Band minimum with Rashba spin–orbit coupling and a Zeeman term, in a rectangular lattice with plane group pg

A spin-½ particle in the infinite plane has H = p² + 0.8 p₁σy − 0.8 p₂σx + 0.05 σz + V, where p₁ and p₂ are the components of −i∇ along ∇x and across it (on the side of ∇y), and

V = −0.8 C₁ + 0.8 C₂ + 0.3 C₃
C₁ = cos x
C₂ = sin x cos y
C₃ = sin 2y

The coordinates are the phases bᵢ·r of the cell's reciprocal basis, so ∇² = ∂x² + 2∂y², with energies in units of ħ²b₁²/2m. Reciprocal vectors G = (h, j) have integer entries, and |G|² = h² + 2j². Bound its least energy E₁ over all Bloch vectors. Γ is the point k = 0.

Bounds are rounded outwards (lower ones down, upper ones up), and squared distances are rounded up. Percentages come from the printed numbers.

Term by term V ≥ −(0.8×1 + 0.8×1 + 0.3×1) = −1.9, and subdividing the cell proves V ≥ v = −1.32. First bound E₀, the least energy of p² + V, whose eigenfunction is positive and so fully symmetric.

function | t = p² | mean square
f₁ = 1 | 0 | 1
f₂ = cos x | 1 | 1/2
f₃ = sin x cos y | 3 | 1/4
f₄ = cos 2x | 4 | 1/2
f₅ = sin 2x cos y | 6 | 1/4
f₆ = sin 2y | 8 | 1/2
f₇ = cos x sin 2y | 9 | 1/4

C₁f₁ = f₂
C₂f₁ = f₃
C₃f₁ = f₆
Vf₁ = −0.8 f₂ + 0.8 f₃ + 0.3 f₆
C₁f₂ = (1/2) f₁ + (1/2) f₄
C₂f₂ = (1/2) f₅
C₃f₂ = f₇
Vf₂ = −0.4 f₁ − 0.4 f₄ + 0.4 f₅ + 0.3 f₇

Orthogonal to f₁ and f₂, p² + V ≥ t + v ≥ 3 − 1.32 = 1.68. So E = −0.339 is a lower bound if the Schur complement of p² + V − E on f₁ and f₂ is nonnegative. Each other function lowers that by at most the product of its couplings over t + v − E, which leaves [[a, b], [b, c]], with
a = 0.339 − 0.16/2.019 − 0.045/7.019 ≥ 0.2533
c = 0.6695 − 0.08/3.019 − 0.04/5.019 − 0.0225/8.019 ≥ 0.6322
b = −0.4
As a > 0 and ac ≥ b², E₀ ≥ −0.339. From above, f₁ + u f₂ has energy (−0.8 u + 0.5 u²)/(1 + 0.5 u²), and u = 0.64 gives E₀ ≤ −0.254. More functions give −0.3094 ≤ E₀ ≤ −0.3093.

Without V the least energy is min [p² − √(0.64 p² + 0.0025)] = −1049/6400, so E₁ ≥ −1.484. Multiplying the minimizing spinor plane wave by that eigenfunction gives E₁ ≤ E₀ − 1049/6400 ≤ −0.473. Completing squares, H = (p₁ + 0.4σy)² + (p₂ − 0.4σx)² − 0.32 + 0.05σz + V. A gauge field, even a matrix one, can't bring the kinetic energy below that of the spinor's modulus, so this diamagnetic inequality gives E₁ ≥ E₀ − 0.32 − 0.05 ≥ −0.680. Or give a share s of p² to the spin terms and the rest to V, and add the two parts' least energies. These rows include the best of s = 0.1, 0.2, …, 0.9:

s | spin part ≥ | lattice part ≥ | E₁ ≥
0.4 | −0.402 | −0.424 | −0.826
0.6 | −0.270 | −0.515 | −0.785
0.8 | −0.204 | −0.659 | −0.863

V's symmetries, with the spin turned to match and time reversed for each reflection, leave 1/2 of the zone, a quadrilateral with corners X = (1/2, 0), X′ = (−1/2, 0), S = (1/2, 1/2) and S′ = (−1/2, 1/2). Keep 130 spinor waves, and use H ≥ p² − 0.8 |p| − 1.37 on the rest, with |p| ≥ |G| − max |k|, in a Schur complement at energy 0.8, to get a lower matrix. Cut the domain into cells, and let μ be the lower matrix's least eigenvalue at k, which is at most the lowest band there. For any point c, μ − |k − c|² is concave in k, so its least value at the corners bounds the whole cell. With rounded entries, eight triangles give E₁ ≥ −0.629:

corners | μ there | c | squared distance to c | least difference
(0, 0), X′, (0, 1/4) | −0.474, −0.506, −0.551 | (−0.22, 0.14) | 0.088, 0.118, 0.073 | −0.624
(0, 1/4), X′, (−1/2, 1/4) | −0.551, −0.506, −0.560 | (−0.26, 0.18) | 0.078, 0.123, 0.068 | −0.629
(0, 1/4), (−1/2, 1/4), S′ | −0.551, −0.560, −0.434 | (−0.26, 0.25) | 0.068, 0.058, 0.183 | −0.619
(0, 1/4), (0, 1/2), S′ | −0.551, −0.442, −0.434 | (−0.17, 0.34) | 0.046, 0.081, 0.161 | −0.597
(0, 1/4), S, (0, 1/2) | −0.551, −0.434, −0.442 | (0.17, 0.34) | 0.046, 0.161, 0.081 | −0.597
X, (0, 0), (0, 1/4) | −0.506, −0.474, −0.551 | (0.22, 0.14) | 0.118, 0.088, 0.073 | −0.624
X, (1/2, 1/4), (0, 1/4) | −0.506, −0.560, −0.551 | (0.26, 0.18) | 0.123, 0.068, 0.078 | −0.629
(1/2, 1/4), S, (0, 1/4) | −0.560, −0.434, −0.551 | (0.26, 0.25) | 0.058, 0.183, 0.068 | −0.619

Ritz's value at about (0.500, 0.227), found by the bisection below, gives E₁ ≤ −0.560103. The slack is the distance to the best upper bound, as a share of E₀ − E₁ ≈ 0.251. Now bisect the worst cell repeatedly, each half keeping its parent's bound if that is better. Here the corner values and distances aren't rounded.

method | E₁ ≥ | slack | time
diamagnetic | −0.680 | 48% | –
sharing, s = 0.6 | −0.785 | 90% | –
two triangles | −0.847 | 114% | 31 ms
eight triangles | −0.628 | 27% | 0.2 s
30 triangles | −0.573 | 5.1% | 0.7 s
120 triangles | −0.560202 | 0.039% | 2.8 s
500 triangles | −0.560105 | 0.00080% | 13 s

So −0.560105 ≤ E₁ ≤ −0.560103. At Γ the band is at least −0.474, so the minimum isn't there. The spin terms gain between 1.52 and 1.54 times what they do without V. At other couplings:

spin–orbit terms times | E₀ − E₁ | without V | a near-best k
0.5 | [0.078, 0.079] | 0.056 | (0, 0.10)
1 | [0.250, 0.251] | 0.164 | (0.50, 0.23)
1.5 | [0.520, 0.521] | 0.362 | (0.50, 0.34)